A quantum Hall bilayer at total filling 2/5 of a Landau level that is 90% n = 1 and 10% n = 0, with bare Coulomb repulsion

Spin-polarized electrons, half in each of two infinite planes, are confined to a Landau level that is 90% n = 1 and 10% n = 0, at total filling ν = 2/5, with no tunnelling. Lengths are in magnetic lengths ℓ, and energies in e²/ℓ. The pair potential is v(r) = 1/r, with transform v̂(k) = 2π/k. The level's form factor is F = 1 − (9/20)x, with x = k². Between the layers it is v_o = v(√(r² + d²)), for separations d = 0.3, 0.6 and 2. We bound ε, the least interaction energy per particle less the uniform mean field, in this projected model.

Bounds are rounded outwards: lower ones and their terms down, and upper ones (the trial states' energies) up. Gaps and percentages come from the printed numbers.

A particle has on average aₘ ≥ 0 partners of relative angular momentum m in its own layer, and bₘ ≥ 0 in the other. The guiding centres Rⱼ have three nonnegative structure factors s = ⟨|Σⱼσⱼ exp(ik·Rⱼ)|²⟩/N, averaged over angles. In s₊, σ = 1 and the mean density's peak is removed; in s₋, σ = ±1 by layer; and in sₓ, σ flips the layer. With [f] = ∫s f exp(−x/2) dx, x = k² and Laguerre's Lₘ(x),

aₘ = 2/5 − 2(−1)ᵐ + ([Lₘ]₊ + [Lₘ]₋)/2, bₘ = 2/5 + ([Lₘ]₊ − [Lₘ]₋)/2, [Lₘ]ₓ = (−1)ᵐ(2 − bₘ).

The last relation holds because swapping a pair's labels is, by the statistics, swapping its positions. Likewise aₘ = 0 for even m. With U_± = F²(v̂ ± v̂_o)/(8π), ε = ε₀ + ([U₊]₊ + [U₋]₋)/2, where ε₀ = −½∫(U₊ + U₋) exp(−x/2) dx = −0.44336, rounded down. Since s ≥ 0, any W ≤ U has [W] ≤ [U], and any Y ≥ 0 has [Y] ≥ 0. A certificate is a W whose moment the constraints bound from below. Interval arithmetic proves each inequality for all x > 0.

d = 0.3.
W₊ = 0.06215L₀ + 0.00835L₁ + 0.05445L₂ + 0.0073L₃ = 0.13225 − 0.13915x + 0.07635x²/2 − 0.0073x³/6 ≤ U₊
W₋ = 0.03215L₀ + 0.00835L₁ + 0.02295L₂ + 0.0019L₃ = 0.06535 − 0.05995x + 0.02865x²/2 − 0.0019x³/6 ≤ U₋
Y = 0.0001L₀ ≥ 0

x | 0.5 | 1 | 1.4 | 2.5 | 4 | 6.8 | 10 | 15
U₊ | 0.3841 | 0.1316 | 0.0492 | 0.0040 | 0.1239 | 0.5929 | 1.343 | 2.802
W₊ | 0.0721 | 0.0301 | 0.0089 | 0.0040 | 0.1086 | 0.5687 | 1.342 | 2.528
U₋ | 0.0406 | 0.0196 | 0.0086 | 0.0009 | 0.0361 | 0.2208 | 0.5934 | 1.466
W₋ | 0.0389 | 0.0194 | 0.0086 | 0.0001 | 0.0345 | 0.2205 | 0.5817 | 1.320
Y | 0.0001 | 0.0001 | 0.0001 | 0.0001 | 0.0001 | 0.0001 | 0.0001 | 0.0001

So [W₊]₊ + [W₋]₋ − [Y]ₓ = 0.2914 − 0.2645ν + 0.0301b₀ + 0.0167a₁ + 0.0315b₂ + 0.0092a₃ + 0.0054b₃, and ε ≥ −0.4434 + 0.0928 = −0.3506.

d = 0.6.
W₊ = 0.068L₀ + 0.017L₁ + 0.0495L₂ + 0.008L₃ = 0.1425 − 0.14x + 0.0735x²/2 − 0.008x³/6 ≤ U₊
W₋ = 0.054L₀ + 0.017L₁ + 0.0355L₂ + 0.005L₃ = 0.1115 − 0.103x + 0.0505x²/2 − 0.005x³/6 ≤ U₋
Y = 0.001L₀ ≥ 0

x | 0.5 | 1 | 1.4 | 2.3 | 4 | 6.8 | 9.4 | 15
U₊ | 0.3513 | 0.1171 | 0.0431 | 0.0003 | 0.1041 | 0.4919 | 0.9859 | 2.343
W₊ | 0.0815 | 0.0379 | 0.0149 | −0.0013 | 0.0852 | 0.4706 | 0.9663 | 1.811
U₋ | 0.0734 | 0.0341 | 0.0147 | 0.0001 | 0.0559 | 0.3217 | 0.7155 | 1.925
W₋ | 0.0662 | 0.0329 | 0.0145 | −0.0020 | 0.0502 | 0.3166 | 0.6822 | 1.435
Y | 0.0010 | 0.0010 | 0.0010 | 0.0010 | 0.0010 | 0.0010 | 0.0010 | 0.0010

So [W₊]₊ + [W₋]₋ − [Y]ₓ = 0.318 − 0.285ν + 0.015b₀ + 0.034a₁ + 0.014b₂ + 0.013a₃ + 0.003b₃, and ε ≥ −0.44336 + 0.10200 = −0.34136.

d = 2.
W₊ = 0.085L₀ + 0.031L₁ + 0.0495L₂ + 0.0095L₃ = 0.175 − 0.1585x + 0.078x²/2 − 0.0095x³/6 ≤ U₊
W₋ = 0.084L₀ + 0.031L₁ + 0.0495L₂ + 0.0095L₃ = 0.174 − 0.1585x + 0.078x²/2 − 0.0095x³/6 ≤ U₋

x | 0.5 | 1 | 1.7 | 1.9 | 4 | 7.5 | 7.7 | 10
U₊ | 0.2640 | 0.0859 | 0.0114 | 0.0041 | 0.0815 | 0.5171 | 0.5496 | 0.9702
W₊ | 0.1053 | 0.0539 | 0.0105 | 0.0038 | 0.0637 | 0.5120 | 0.5440 | 0.9067
U₋ | 0.1607 | 0.0654 | 0.0098 | 0.0036 | 0.0785 | 0.5128 | 0.5453 | 0.9667
W₋ | 0.1043 | 0.0529 | 0.0095 | 0.0028 | 0.0627 | 0.5110 | 0.5430 | 0.9057

So [W₊]₊ + [W₋]₋ = 0.374 − 0.35ν + 0.001b₀ + 0.062a₁ + 0.019a₃, and ε ≥ −0.44336 + 0.11700 = −0.32636.

Upper bounds come from Hartree–Fock states. In a coherent one every electron is in the layers' even superposition, and in a staggered one each layer has its own shifted copy of the pattern.

State | d = 0.3 | d = 0.6 | d = 2
coherent uniform occupation | −0.158 | −0.1472 | −0.1236
coherent stripes | −0.296 (period 4.8) | −0.2808 (period 4.8) | −0.2382 (period 4.9)
coherent triangular Wigner crystal | −0.306 | −0.2904 | −0.2466
coherent triangular crystal of 2-particle bubbles | −0.304 | −0.2882 | −0.2449
coherent triangular crystal of 3-particle bubbles | −0.282 | −0.2686 | −0.2310
staggered stripes | −0.291 (period 9.4) | −0.2730 (period 8.6) | −0.2553 (period 5.5)
staggered triangular Wigner crystal | −0.295 | −0.2948 | −0.2927
staggered square Wigner crystal | −0.302 | −0.2985 | −0.2909
staggered square crystal of 2-particle bubbles | −0.294 | −0.2795 | −0.2422

Optimized lower bounds follow, first from the pair constraints up to a given m, and last with one group of them left out.

Constraints | d = 0.3 | d = 0.6 | d = 2 | Time
s ≥ 0 alone | −0.444 | −0.4434 | −0.4434 | –
m ≤ 1 | −0.444 | −0.4434 | −0.4434 | 0.1 s
m ≤ 3 | −0.351 | −0.3377 | −0.3254 | 0.1 s
m ≤ 5 | −0.350 | −0.3352 | −0.3147 | 0.2 s
m ≤ 7 | −0.350 | −0.3351 | −0.3135 | 0.2 s
m ≤ 11 | −0.350 | −0.3344 | −0.3134 | 0.4 s
m ≤ 15 | −0.350 | −0.3341 | −0.3132 | 0.6 s
m ≤ 19 | −0.350 | −0.3340 | −0.3131 | 0.8 s
m ≤ 19 without the statistics' zeros | −0.350 | −0.3342 | −0.3134 | –
m ≤ 18 without aₘ ≥ 0 | −0.358 | −0.3500 | −0.3444 | –
m ≤ 19 without bₘ ≥ 0 | −0.379 | −0.3471 | −0.3144 | –
m ≤ 19 without sₓ ≥ 0 | −0.350 | −0.3340 | −0.3131 | –

With gaps relative to the best trial energy:
At d = 0.3, −0.350 ≤ ε ≤ −0.306 (14%).
At d = 0.6, −0.3340 ≤ ε ≤ −0.2985 (12%).
At d = 2, −0.3131 ≤ ε ≤ −0.2927 (7.0%).

The first amplitudes at the relaxations' optima are uncertified, and 0 means under 0.0005.

m | 0 | 1 | 2 | 3 | 4 | 5 | 6 | 7
pseudopotential Vₘ in a layer | 0.622 | 0.441 | 0.433 | 0.310 | 0.261 | 0.231 | 0.209 | 0.193
d = 0.3, Vₘ across | 0.554 | 0.422 | 0.384 | 0.305 | 0.259 | 0.230 | 0.208 | 0.192
d = 0.3, aₘ | 0 | 0 | 0 | 0 | 0 | 2.00 | 0 | 0
d = 0.3, bₘ | 0 | 0.44 | 0 | 0 | 0.92 | 3.47 | 0 | 0
d = 0.6, Vₘ across | 0.497 | 0.397 | 0.351 | 0.294 | 0.254 | 0.227 | 0.206 | 0.191
d = 0.6, aₘ | 0 | 0 | 0 | 0 | 0 | 1.29 | 0 | 1.37
d = 0.6, bₘ | 0 | 0.56 | 0 | 0 | 0.35 | 3.92 | 0 | 0
d = 2, Vₘ across | 0.327 | 0.290 | 0.261 | 0.237 | 0.217 | 0.201 | 0.187 | 0.176
d = 2, aₘ | 0 | 0 | 0 | 0 | 0 | 0 | 0 | 1.45
d = 2, bₘ | 0 | 0.88 | 0 | 0 | 0.52 | 2.92 | 0 | 0